Contact forces on a line: energy bounds for ABCD with masses 1 : 2 : 1 : 6

Particles on a continuous line, at zero total momentum, have H = Σpᵢ²/2mᵢ − Σgᵢⱼ δ(xᵢ − xⱼ), with ħ = 1, masses m_A = 1, m_B = 2, m_C = 1 and m_D = 6, and couplings g_AB = 1, g_AC = 3, g_AD = 4, g_BC = 0, g_BD = 2 and g_CD = 0. Bound the bottom E of the spectrum of ABCD, and test its stability.

Bounds given as decimals are rounded outwards (lower ones down, upper ones up), and decimal values of ε down. Percentages come from the printed numbers.

Pairs. If the kinetic energy is shared out as Σaᵢⱼpᵢⱼ², with pᵢⱼ conjugate to xᵢ − xⱼ, each attractive pair contributes at least −g²/4a. With μ the reduced mass, the naive a = 1/(6μ) drops the pairs' overall motion, and Hall and Post's a = (mᵢ + mⱼ)/(2μΣm) does not. Their optimized version also mixes spectators' momenta into each pᵢⱼ (particles are numbered alphabetically). Percentages are gaps to the best upper bound, relative to its size.
The attractive pairs AB, AC, AD and BD get a = (1/4, 1/3, 7/36, 1/9) and E ≥ −1 − 27/4 − 144/7 − 9 = −1045/28 (153%), or a = (9/40, 1/5, 49/120, 4/15) and E ≥ −10/9 − 45/4 − 480/49 − 15/4 ≥ −25.91 (76%). With p₁₂ = (p₁ − p₂)/2 + (1/10)p₃ + (1/38)p₄, p₁₃ = (p₁ − p₃)/2 + (127/406)p₂ + (66/203)p₄, p₁₄ = (p₁ − p₄)/2 − (1/3)p₂ − (17/108)p₃ and p₂₄ = (p₂ − p₄)/2 − (41/118)p₁ − (18/59)p₃, the shares can be a = (0.1704, 0.7465, 0.5159, 0.2716), rounded down, and E ≥ −15.92 (7.9%).

Orderings. Cut space into the orderings of the particles, and split each contact's g into shares y and y′ for the two orderings that meet there. In one ordering, give the particles numbers u that step up by y from left to right. Completing the squares |∂ᵢΨ + 2mᵢuᵢΨ|², with Σmu shifted to 0, absorbs those shares and leaves the energy ε = −2[Σmu² − (Σmu)²/Σm], so E ≥ min ε. One choice is y = g/2. Another is Barta's, 2mᵢuᵢ = −∂ᵢ ln ψ for ψ = exp(−Σκᵢⱼ|xᵢ − xⱼ|) with κ = μg, and then ε is ψ's local energy. Mirror images are counted together.
Here κ = 2/3 (AB), 3/2 (AC), 24/7 (AD), 0 (BC), 3 (BD) and 0 (CD).
ordering | ε for y = g/2 | 2mu from ψ | its ε
ABCD | −9/20 | −235/42, −7/3, 3/2, 45/7 | −259/12
ABDC | −121/20 | −235/42, −7/3, 45/7, 3/2 | −259/12
ACBD | −249/20 | −235/42, 3/2, −7/3, 45/7 | −259/12
ACDB | −169/20 | −235/42, 3/2, 3/7, 11/3 | −1693/84
ADBC | −69/5 | −235/42, 3/7, 11/3, 3/2 | −1693/84
ADCB | −36/5 | −235/42, 3/7, 3/2, 11/3 | −1693/84
BACD | −289/20 | −11/3, −179/42, 3/2, 45/7 | −1429/84
BADC | −116/5 | −11/3, −179/42, 45/7, 3/2 | −1429/84
BCAD | −201/4 | −11/3, −3/2, −53/42, 45/7 | −733/84
BDAC | −681/20 | −11/3, −3/7, 109/42, 3/2 | −661/84
CABD | −361/20 | −3/2, −109/42, −7/3, 45/7 | −781/84
CBAD | −549/20 | −3/2, −11/3, −53/42, 45/7 | −733/84
Halving is limited by BCAD, where u = (0, 0, 3/2, 7/2) and E ≥ −2[303/4 − (45/2)²/10] = −201/4 (240%). Barta's choice is limited by ABCD, and gives E ≥ −259/12 (46%).

Best shares. Maximizing min ε, with y + y′ ≥ g at each contact, is a convex problem, whose solution is rounded here. The last column compares its multipliers with the orderings' probabilities in the best one-term trial state, each rounded so that they add up to 1.
ordering | y | ε | probability
ABCD | 1.84, 1.18, −0.25 | −15.10 | 0.030 / 0.027
ABDC | 1.69, 1.03, 0.25 | −15.07 | 0.110 / 0.092
ACBD | 2.82, −1.18, 1.1 | −15.15 | 0.058 / 0.043
ACDB | 3.02, −0.68, 0.9 | −15.12 | 0.096 / 0.076
ADBC | 2.23, 0.97, −0.12 | −15.10 | 0.143 / 0.128
ADCB | 2.41, 0.68, 0.12 | −15.10 | 0.070 / 0.067
BACD | −0.84, 2.71, −0.38 | −15.17 | 0.035 / 0.034
BADC | −0.69, 2.25, 0.38 | −15.17 | 0.117 / 0.115
BCAD | −0.08, 0.29, 1.59 | −15.09 | 0.039 / 0.047
BDAC | 0.93, 1.75, −0.02 | −15.05 | 0.144 / 0.180
CABD | 0.18, 1.02, 1.07 | −15.18 | 0.081 / 0.101
CBAD | 0.08, −0.02, 1.77 | −15.14 | 0.077 / 0.090
So E ≥ −15.18, and with six decimals in y, E ≥ −15.11 (2.4%, 0.1 s).

Upper bounds. The state exp(−Σ c × gap between neighbours) is continuous if each rate c depends only on the two groups that the gap separates, and an ordering then has weight Π1/c, as does its mirror image.
Barta's ψ has c = 235/42 (A|BCD), 11/3 (B|ACD), 3/2 (C|ABD), 45/7 (D|ABC), 111/14 (AB|CD), 86/21 (AC|BD) and 31/6 (AD|BC), and the weighted mean of its ε gives E ≤ −14.05. Rates (5, 4, 2.1, 7.1, 7.7, 4.9, 5.5) give −14.58, and a sum of six such terms gives −14.76 (8.2 s).

Result. The same method bounds the fragments, whose energies are the break-up thresholds. For the whole cluster, −15.11 ≤ E ≤ −14.76. The thresholds obey E(ABD) ≥ −11.83, E(ACD) ≥ −10.11, E(BC) + E(AD) ≥ −6.86 and E(BD) + E(AC) ≥ −5.25, and the rest are no lower than the last, so ABCD is stable by at least 2.9.